Quantum Max Cut on a graph with 9 vertices and 17 edges

On 9 qubits, hᵢⱼ = (1 − SWAPᵢⱼ)/2 projects on a singlet. Bound the top eigenvalue λ of Σ hᵢⱼ over the 17 edges 1–2, 1–5, 1–9, 2–3, 2–4, 2–6, 3–4, 3–6, 3–8, 4–5, 4–7, 5–6, 5–9, 6–7, 7–8, 7–9, 8–9.

Bounds are rounded outwards (lower ones down, upper ones up). Percentages come from the printed bounds, and the share of λ that the matching achieves is rounded down.

Any state's score bounds λ from below. A maximum cut, {1,4,6,8,9} | {2,3,5,7}, misses 1–9, 2–3, 8–9, and scores 14/2 as a product state. Singlets on the matching 1–9, 2–6, 3–8, 4–7 leave 1/4 on the other edges, and score 4 + 13/4 = 7.25.

From above, a star of d edges has Σh ≤ (d+1)/2, so the positive parts of 2⟨h⟩ − 1 form a fractional matching. Its dual, yᵢ + yⱼ ≥ 1 with y = 1/2 on every vertex, gives λ ≤ (17 + 4.5)/2 = 10.75.

Squares of Hermitian operators are nonnegative, and expand by h² = h and {hᵢⱼ, hᵢₖ} = (hᵢⱼ + hᵢₖ − hⱼₖ)/2. Images are under the 4 symmetries generated by (4 6) and (1 8)(2 3)(5 7).
  (4 − 3h₁₂ − h₁₅ − 2h₁₉)² = 16 − 10.5h₁₂ − 4.5h₁₅ − 8h₁₉ − 1.5h₂₅ − 3h₂₉ − h₅₉, weight 5, 2 images
  (3 − 2h₁₂ − (h₂₃ + h₂₄ + h₂₆))² = 9 − 5h₁₂ − 3(h₂₃ + h₂₄ + h₂₆) − (h₁₃ + h₁₄ + h₁₆) − 0.5(h₃₄ + h₃₆ + h₄₆), weight 26, 2 images
  (6 − 2(h₂₄ + h₃₄) − 3(h₄₅ + h₄₇))² = 36 − 12(h₂₄ + h₃₄) − 16.5(h₄₅ + h₄₇) − 2h₂₃ − 3(h₂₅ + h₂₇ + h₃₅ + h₃₇) − 4.5h₅₇, weight 8, 2 images
  (6 − h₁₅ − 3(h₄₅ + h₅₆) − 2h₅₉)² = 36 − 7h₁₅ − 18(h₄₅ + h₅₆) − 13h₅₉ − 1.5(h₁₄ + h₁₆) − h₁₉ − 4.5h₄₆ − 3(h₄₉ + h₆₉), weight 3, 2 images
  (3 − 2(h₁₅ + h₁₉ + h₅₉))² = 9 − 6(h₁₅ + h₁₉ + h₅₉), weight 24, 2 images
The weighted sum is ≥ 0, with constant 2×5×16 + 2×26×9 + 2×8×36 + 2×3×36 + 2×24×9 = 1852. Dropping non-edges, each coefficient of −h should reach 187:
  1–2, 3–8: 5×10.5 + 26×5 = 182.5, short by 4.5 each
  1–5, 7–8: 5×4.5 + 3×7 + 24×6 = 187.5
  1–9, 8–9: 5×8 + 3×1 + 24×6 = 187
  2–3: 2×26×3 + 2×8×2 = 188
  2–4, 2–6, 3–4, 3–6: 26×3 + 26×0.5 + 8×12 = 187
  4–5, 4–7, 5–6, 6–7: 8×16.5 + 3×18 = 186, short by 1 each
  5–9, 7–9: 5×1 + 3×13 + 24×6 = 188
Since h ≤ 1, λ ≤ (1852 + 13)/187 < 9.9733.

Diagonalization certifies 9.05685 ≤ λ ≤ 9.05686. Measured from the lower end, the stars are 19% off and these squares 10%. At level k of a hierarchy, a semidefinite program finds the best sum of squares of degree-k polynomials in Paulis or swaps:
  Pauli level 1 (17 moments): λ ≤ 12.9948, 43% off
  swap level 1 (152 moments): λ ≤ 9.3349, 3.1% off
  Pauli level 2 (152 moments, 0.2 s): λ ≤ 9.1990, 1.6% off
  swap level 1 plus products of two edges (506 moments, 2 s): λ ≤ 9.05686, <0.001% off

Uncertified ⟨h⟩ at swap level 1 (in brackets, the top eigenstate), for one edge of each symmetry class: 0.78 (0.82) on 1–2, 0.49 (0.62) on 1–5, 0.47 (0.25) on 1–9, 0.29 (0.18) on 2–3, 0.52 (0.52) on 2–4, 0.65 (0.63) on 4–5, 0.45 (0.44) on 5–9. The relaxation puts 12.265 on the 36 pairs within {1…9}, where a total spin ≥ 1/2 allows (9 − 1)(9 + 3)/8 = 12. That constraint alone gives 9.2128, closing 44% of the gap.

Total spin 9/2 scores 0. For each lower total spin S, the top eigenvalue, and its bound from swap level 1 with ⟨hS²⟩ = S(S+1)⟨h⟩ imposed:
  S = 7/2, irrep [8,1], dimension 9 − 1 = 8: x/2 ≈ 3.482, where x⁴ − 18x³ + 115x² − 307x + 288 = 0; bound 3.483
  S = 5/2, irrep [7,2], dimension 36 − 9 = 27: 6.039; bound 6.180
  S = 3/2, irrep [6,3], dimension 84 − 36 = 48: 7.891; bound 8.107
  S = 1/2, irrep [5,4], dimension 126 − 84 = 42: 9.057; bound 9.210
Only S = 1/2 has a bound reaching λ.

By the printed squares alone, the matching achieves 7.25/9.9733 ≥ 72.6% of λ.